Zero-point energy of ⁴⁰Ca¹⁴N from local energies

The ²Π state of ⁴⁰Ca¹⁴N, not rotating and with electron spin ignored, is modelled in cm⁻¹ on the whole line by

H = −2.747 d²/dx² + V, V = 26140y² + 900y³ + 500y⁴, y = 1 − e⁻ˣ < 1.

Here x = 1.3(r − 2.085) for a bond length r in Å, and the reduced mass 10.37 u gives the kinetic coefficient K = 2.747. V was fitted to B3LYP/def2-TZVPP energies from 1.81 to 2.52 Å (rms error 7 cm⁻¹ about its unrounded minimum) and made to keep a single well outside that range; the rounded numbers define H.

Enclose the lowest eigenvalue E₀, and test the spectroscopic formulas for ⁴⁰Ca¹⁴N against it. All claims are about this model, not about experiment.

Bounds, including any figure marked "at least", are rounded outwards (lower ones down, upper ones up). Slacks and percentages come from the printed numbers.

Expanding, V = 26140(x² − 0.9656x³ + 0.5508x⁴ + …). Perturbation theory then gives levels Y₀₀ + ωₑ(v + ½) − ωₑxₑ(v + ½)², with ωₑ = 2√(2.747·26140) = 535.934996, ωₑxₑ = 2.532421 and Dunham's constant Y₀₀ = 0.007169.

A Morse curve D(y − η)² has levels (2v + 1)√(KD)(1 − η) − K(v + ½)². With D = 25744 and η = −0.00016, V minus that curve is about −0.000659 − 8.238y + 396y² + 900y³ + 500y⁴, which is at least −0.043 (lowest at y = 0.010). So

E₀ ≥ √(2.747·25744)·1.00016 − 2.747/4 − 0.043 ≥ 265.24.

For A = d/dx + W(y), H = K A†A + U with U = V − KW² + K(1 − y)dW/dy, so E₀ ≥ min U. A linear W repeats the Morse comparison. A term wy² in W would cancel the 900y³ at w ≈ 1.68, and keeps U bounded below for |w| < √(500/2.747) = 13.5. Take

W = −0.48279 + 97.55y + 1.678y²,
U ≈ 267.3296 − 0.00459y − 5.227y² + 0.6932y³ + 492.3y⁴.

U has minima 267.3158 at y = −0.073 and 267.3156 at y = 0.073, so E₀ ≥ 267.315. That removes 99% of the Morse bound's slack. It is still 0.026 under the best upper bound below, 267.3414490. In an uncertified grid solution the discarded K⟨A†A⟩ accounts for under 10⁻⁵ cm⁻¹, and the rest is the mean of U above the bound.

From above, take φ = exp(−97.13x − 97.6e⁻ˣ). Integrating by parts, 195.2⟨yⁿ⁺¹⟩ = (0.94 − n)⟨yⁿ⟩ + n⟨yⁿ⁻¹⟩, so ⟨y⟩ = 0.004816, ⟨y²⟩ = 0.00512147062, ⟨y³⟩ = 2.1529×10⁻⁵ and ⟨y⁴⟩ = 7.8484×10⁻⁵. The kinetic energy is 2.747·97.13/2, and

E₀ ≤ ⟨H⟩ ≈ 133.408055 + 133.875242 + 0.019376 + 0.039242, at most 267.34192.

The local energy Hφ/φ ≈ 267.5 − 16.09y − 27.26y² + 900y³ + 500y⁴ has variance σ² = 0.69235. Also V ≥ 25760(y + 0.0005)² − 1, which puts E₁ above 791.2. Temple's inequality, E₀ ≥ ⟨H⟩ − σ²/(E₁ − ⟨H⟩), then lowers ⟨H⟩ by 0.69235/(791.2 − 267.34192) ≈ 0.001322, to E₀ ≥ 267.34059.

Now multiply φ by a polynomial F(y). Any positive ψ gives Barta's bound E₀ ≥ min Hψ/ψ, which is the factorization with W = −ψ′/ψ; a linear program chooses F for it. Temple's bound uses the F of lowest energy (Ritz's). Each slack is the distance below 267.3414490, relative to the anharmonic shift |E₀ − ωₑ/2| = 0.626.

degree ≤ | Barta | slack | Temple | slack | Ritz (upper) | time
0 | −314.51 | 92900% | 267.34059 | 0.14% | 267.34192 | 200 ms
2 | 266.06 | 205% | 267.34069 | 0.12% | 267.34183 | 400 ms
4 | 267.270 | 11% | 267.3414477 | 0.00021% | 267.3414493 | 500 ms
6 | 267.3390 | 0.39% | 267.3414489 | 1.6×10⁻⁵% | 267.3414490 | 700 ms
8 | 267.341391 | 0.0093% | 267.3414489 | 1.6×10⁻⁵% | 267.3414490 | 1.6 s

Barta's certificate for degree ≤ 6 is F = 1 + 0.0128944y + 0.029723y² − 0.5372y³ − 0.644y⁴ − 0.449y⁵ + 0.59y⁶. Its local energy dips to 267.33907 at y = −0.144, 267.33909 at y = −0.014 and 267.33910 at y = 0.108, while φ has an rms width of 0.071 in y. Sturm's theorem shows that neither F nor (H − 267.339)(Fφ)/φ has a root with y ≤ 1.

Barta's bound passes Temple's for φ alone at degree 8. For ⁴⁰Ca¹⁴N the best enclosure is 267.3414489 ≤ E₀ ≤ 267.3414490 cm⁻¹. Hence ωₑ/2 = 267.967 is too high by at least 0.62, ωₑ/2 − ωₑxₑ/4 = 267.33439 is too low by at least 0.0070 and ωₑ/2 − ωₑxₑ/4 + Y₀₀ = 267.341562 is too high by at least 0.00011.

Gaps and ratios use the printed bounds unless stated. Intermediate decimals and uncertified values are each rounded from full precision. The final lower bound is the table's at degree 6, and the worked certificates are lower rungs.